Quantum free energy of a well with a radial quartic term at T = 1/2

With ħ and Boltzmann's constant 1, H = (p_x² + p_y²)/2 + V on the whole plane, and V = (1/2)x² + (1/2)y² + (x² + y²)². Bound F = −T ln Z, where Z = tr e^(−H/T).

Bounds are rounded outwards (lower ones down, upper ones up), and the gaps between them come from the printed numbers, unless stated otherwise.

Expanded, V = x⁴ + 2x²y² + y⁴ + (1/2)x² + (1/2)y².

Take a Gaussian state centred at 0 with covariances [6/25, 0; 0, 6/25] in position and [9/8, 0; 0, 9/8] in momentum. By Wick, ⟨x⁴⟩ = 108/625, ⟨x²y²⟩ = 36/625, ⟨y⁴⟩ = 108/625, ⟨x²⟩ = 6/25 and ⟨y²⟩ = 6/25, so ⟨H⟩ = 9/8 + 108/625 + 72/625 + 108/625 + 3/25 + 3/25 = 9129/5000. The covariances' product has eigenvalues (n + ½)² = 27/100, 27/100, and those Bose occupations give the entropy S = Σ[(n + 1)ln(n + 1) − n ln n] ≈ 0.1938. Any state has ⟨H⟩ − TS ≥ F (Gibbs–Bogoliubov), so F ≤ 1.7289.

Oscillator states |n,m⟩ of frequencies 9/4 and 9/4 have ⟨H⟩ = (8/27)n² + (32/81)nm + (8/27)m² + (1193/648)n + (1193/648)m + 1129/648, whose lowest values are 1.742, 3.880, 3.880, 6.412, 6.610, 6.610. By Peierls's inequality their Boltzmann factors sum to at most Z, so all those with n, m ≤ 17 together give F ≤ 1.7285.

From below, V = (17/10)x² + (17/10)y² − 9/25 + P with P = (x² + y² − 3/5)² ≥ 0. Dropping P lowers every level, and leaves a harmonic well with floor −9/25 and ω² = 17/5, 17/5. The floor plus Σ T ln(2 sinh(ω/2T)), about −0.36000 + 0.90928 + 0.90928, gives F ≥ 1.4585.

Golden–Thompson, tr e^(A+B) ≤ tr e^A e^B, puts F above its classical value: Z ≤ (T/2π) ∫e^(−V/T). The first factor is 0.07958, and interval arithmetic puts the integral at most 1.3767, so F ≥ 1.1056.

Jensen's inequality for paths about their centroid (Feynman–Hibbs) smears V with variance 1/(12T) = 1/6 into x⁴ + 2x²y² + y⁴ + (11/6)x² + (11/6)y² + 7/18. The same formula then bounds Z from below, with an integral of at least 0.3241, so F ≤ 1.8289.

Another split, picked for its gap in a larger basis, is V = (11/2)x² + (11/2)y² − 25/4 + P with P = (x² + y² − 5/2)². Now keep P, and let Π project on the harmonic well's states of few quanta. The levels of ΠHΠ bound F from above. Replacing P by the smaller PΠ(ΠPΠ)⁻¹ΠP (Bazley–Fox) bounds it from below, and changes only finitely many harmonic levels, so the rest sum exactly. Gaps are relative to the estimated mean energy above V's minimum, Δ ≈ 1.79.
quanta | states | F ≥ | F ≤ | gap/Δ | time
1 | 3 | 1.440 | 1.979 | 30% | <0.01 s
2 | 6 | 1.703 | 1.721 | 1.0% | <0.01 s
4 | 15 | 1.70935 | 1.71011 | 0.042% | <0.01 s
6 | 28 | 1.709423 | 1.709500 | 0.0043% | <0.01 s
8 | 45 | 1.7094313 | 1.7094365 | 0.00029% | <0.01 s
12 | 91 | 1.7094319 | 1.7094321 | 1.1×10⁻⁵% | 0.02 s
With 15 states the first levels lie in [1.7241, 1.7249], [3.830, 3.833], [3.830, 3.833], [6.212, 6.219], [6.212, 6.219], [6.545, 6.554]. With the first split, 45 states would leave an unrounded gap of 0.0076% of Δ. That split's harmonic bound beats the first row's lower bound.

These are the bounds on F over a range of temperatures, with each simple method's parameters chosen anew.
T | harmonic: F ≥ | classical: F ≥ | 91 states | Gaussian: F ≤ | Peierls: F ≤ | Hibbs: F ≤
1 | 1.151 | 1.074 | [1.479, 1.480] | 1.517 | 1.510 | 1.506
1/2 | 1.458 | 1.105 | [1.709, 1.710] | 1.729 | 1.729 | 1.829
1/4 | 1.483 | 0.844 | [1.724, 1.725] | 1.743 | 1.741 | 2.389
1/8 | 1.486 | 0.572 | [1.724, 1.725] | 1.743 | 1.741 | 5.051